The saturation field of a Heisenberg magnet on the infinite honeycomb lattice with second neighbours

Site i has spin sᵢ and spin vector Sᵢ (ħ = 1), for which its name also stands. Letters name the sites of a cell, subscripts give the cell's coordinates, and H is the sum of h over all translations. When −BΣᵢ Sᵢᶻ is added, the fully polarized state is a ground state exactly when B ≥ B*. Enclose B* for
  (a) h = a₀₀·b₀₀ + a₁₀·b₀₀ + a₀₁·b₀₀ + 2a₀₀·a₁₀ + 2a₀₀·a₀₁ + 2a₀₁·a₁₀ + 2b₀₀·b₁₀ + 2b₀₀·b₀₁ + 2b₀₁·b₁₀, with all spins 1
  (b) h = a₀₀·b₀₀ + a₁₀·b₀₀ + a₀₁·b₀₀ + a₀₀·a₁₀ + a₀₀·a₀₁ + a₀₁·a₁₀ + b₀₀·b₁₀ + b₀₀·b₀₁ + b₀₁·b₁₀, with all spins 3/2
  (c) h = 2a₀₀·b₀₀ + 2a₁₀·b₀₀ + 2a₀₁·b₀₀ + a₀₀·a₁₀ + a₀₀·a₀₁ + a₀₁·a₁₀ + b₀₀·b₁₀ + b₀₀·b₀₁ + b₀₁·b₁₀, with all spins 1/2
  (d) h = a₀₀·b₀₀ + a₁₀·b₀₀ + a₀₁·b₀₀ + a₀₀·a₁₀ + a₀₀·a₀₁ + a₀₁·a₁₀ + b₀₀·b₁₀ + b₀₀·b₀₁ + b₀₁·b₁₀, with all spins 1/2

(a) Put nᵢ = sᵢ − Sᵢᶻ ≥ 0 and let J be the couplings. Counted from the polarized state, the energy is Σ Jnᵢnⱼ + Σ (B − Σⱼ Jsⱼ)nᵢ plus the transverse exchange. With |A|² = A†A, that exchange is the cross part of W/2, where
  W = (1/4)|2a₀₀⁺ + b₀₀⁺ + 2a₁₀⁺ + 2a₀₁⁺|² + |a₀₀⁺ + a₁₀⁺ + a₀₁⁺|² + |b₀₀⁺ + b₁₀⁺ + b₀₁⁺|² + (1/4)|2b₁₀⁺ + 2b₀₁⁺ + a₁₁⁺ + 2b₁₁⁺|² + translates.
The rest of W is Σ κᵢSᵢ⁻Sᵢ⁺, and Sᵢ⁻Sᵢ⁺ = nᵢ(2sᵢ + 1 − nᵢ) ≤ 2sᵢnᵢ. Both W and Σ Jnᵢnⱼ are nonnegative and can be dropped. So no number of flips lowers the energy once B ≥ Σⱼ Jsⱼ + κᵢsᵢ at every site:
site | Σⱼ Jsⱼ | κᵢ | field
a | 15 | 1 + 1 + 1 + 1 + 1 + 1 + 1/4 = 25/4 | 85/4
b | 15 | 1/4 + 1 + 1 + 1 + 1 + 1 + 1 = 25/4 | 85/4
So B* ≤ 85/4.

One magnon, made by Σ uᵢSᵢ⁻, lowers the energy if B < Σ Jsᵢsⱼ(uᵢ − uⱼ)²/Σ sᵢuᵢ². With u = (1, −1), changing sign from cell to cell along y,
  B* ≥ [10·2²]/[2·1²] = 20.

Hence 20 ≤ B* ≤ 21.25, a gap of 6.3% of the lower bound.

(b) Now
  W = (1/4)|2a₀₀⁺ + b₀₀⁺ + 2a₁₀⁺ + 2a₀₁⁺|² + (1/4)|2b₁₀⁺ + 2b₀₁⁺ + a₁₁⁺ + 2b₁₁⁺|² + translates.
It is enough that B reach these fields:
site | Σⱼ Jsⱼ | κᵢ | field
a | 27/2 | 1 + 1 + 1 + 1/4 = 13/4 | 147/8
b | 27/2 | 1/4 + 1 + 1 + 1 = 13/4 | 147/8
So B* ≤ 147/8.

With u = (1, −1), changing sign from cell to cell along y,
  B* ≥ [(27/2)·2²]/[3·1²] = 18.

Hence 18 ≤ B* ≤ 18.375, a gap of 2.1% of the lower bound.

(c) Now
  W = |a₀₀⁺ + b₀₀⁺ + a₁₀⁺ + a₀₁⁺|² + |b₁₀⁺ + b₀₁⁺ + a₁₁⁺ + b₁₁⁺|² + translates.
It is enough that B reach these fields:
site | Σⱼ Jsⱼ | κᵢ | field
a | 6 | 1 + 1 + 1 + 1 = 4 | 8
b | 6 | 1 + 1 + 1 + 1 = 4 | 8
So B* ≤ 8.

With u = (1, −1), changing sign from cell to cell along y,
  B* ≥ [2·2²]/[1²] = 8. The bounds meet, so B* = 8.

(d) Now
  W = (1/4)|2a₀₀⁺ + b₀₀⁺ + 2a₁₀⁺ + 2a₀₁⁺|² + (1/4)|2b₁₀⁺ + 2b₀₁⁺ + a₁₁⁺ + 2b₁₁⁺|² + translates.
It is enough that B reach these fields:
site | Σⱼ Jsⱼ | κᵢ | field
a | 9/2 | 1 + 1 + 1 + 1/4 = 13/4 | 49/8
b | 9/2 | 1/4 + 1 + 1 + 1 = 13/4 | 49/8
So B* ≤ 49/8.

With u = (1, −1), changing sign from cell to cell along y,
  B* ≥ [(3/2)·2²]/[1²] = 6.

Hence 6 ≤ B* ≤ 6.125, a gap of 2.1% of the lower bound.